2 particles with the Gaussian core exp(−2r²) in a periodic 3D cell

2 identical classical particles lie in a periodic cell of volume 2, which is the primitive cell of an fcc lattice. They and their images interact by v(r) = exp(−2r²). Enclose e₀, the least value of the energy per particle e.

Bounds, including those on the frustration, are rounded outwards (lower ones down, upper ones up). Gaps come from the printed bounds.

The edges are 1.414, 1.414, 1.414, and the wave exp(2πik·x) with indices (n₁ n₂ n₃) has k² = q/4, where q = 3n₁² + 3n₂² + 3n₃² − 2n₁n₂ − 2n₁n₃ − 2n₂n₃. Take Ewald's split v = s + w with w = v and s = 0, as this Gaussian is wide, and let a hat denote the Fourier transform. Then e = b + ½ Σ s(r) + ½ Σ m ŵ(k). The first sum is over a particle's partners and images, averaged over particles, and the second over k ≠ 0, with m = |Σ exp(2πik·x)|²/4. The constant is b = [ŵ(0) − w(0)]/2 = 0.4843506216. Both sums are nonnegative, so e₀ ≥ 0.4843.

A Bravais lattice fits if its reciprocal basis has integer indices with determinant ±2. The best found are:
basis | q | first three r (partners) | ½ Σ m ŵ | e, at most
(1 0 1) (0 1 1) (1 1 0) | 4, 4, 4 | 1 (6), 1.414 (12), 1.732 (8) | 0.043089920 | 0.527440542
(1 0 0) (0 1 0) (1 1 2) | 3, 3, 8 | 0.707 (2), 1.225 (4), 1.414 (12) | 0.1116 | 0.5960
None of 302 numerical descents beats the first.

Following Delsarte and Yudin, move a function g(x) = Σ g_k cos(2πk·x)/2 from the first sum to the second. Both stay nonnegative if g lies below s summed over images and g_k ≥ −ŵ(k), and the bound rises by [g₀ − g(0)]/2. Linear programs find g, and Taylor bounds on boxes prove the inequality. Gaps are relative to the 0.0431 between b and the upper bound. Unused waves have g_k = 0, so their ½ Σ m ŵ is dropped, which is listed for the best trial on the same scale. The relaxed (dual) optimum can give an unused wave an impossible m ≤ −0.002, and the first with k² < 5.5 is named.
q up to | waves | lower bound | gap | dropped | violated | seconds
4 | 14 | 0.526826 | 1.4% | 1.4% | – | 0.06 (second of two passes)
8 | 26 | 0.52743757 | 0.0069% | under 0.1% | – | 0.06 (second of two passes)
12 | 58 | 0.527440505 | 8.6×10⁻⁵% | under 0.1% | – | 0.06 (second of two passes)
So 0.527440505 ≤ e₀ ≤ 0.527440542. The smallest gaps also reflect the solver's tolerance, which tightens from row to row.

The waves of the best certificate, with m averaged over those related by symmetry (uncertified; 0 means zero within the solvers' tolerance):
indices | number | q | k | ŵ | ŵ + g_k | m, relaxed | m, trial
(1 1 1) | 8 | 3 | 0.866 | 0.0486 | 0.00024 | 0 | 0
(1 1 0) | 6 | 4 | 1.000 | 0.0142 | 0 | 1 | 1
(2 1 1) | 12 | 8 | 1.414 | 0.000102 | 0 | 1 | 1
(2 2 1) | 24 | 11 | 1.658 | 2.51×10⁻⁶ | 8.1×10⁻⁵ | 0 | 0
(2 2 2) | 8 | 12 | 1.732 | 7.32×10⁻⁷ | 0 | 1 | 1

The infinite bcc crystal has e = 0.507931408. This cell provably frustrates it, by between 0.0195 and 0.0196 per particle.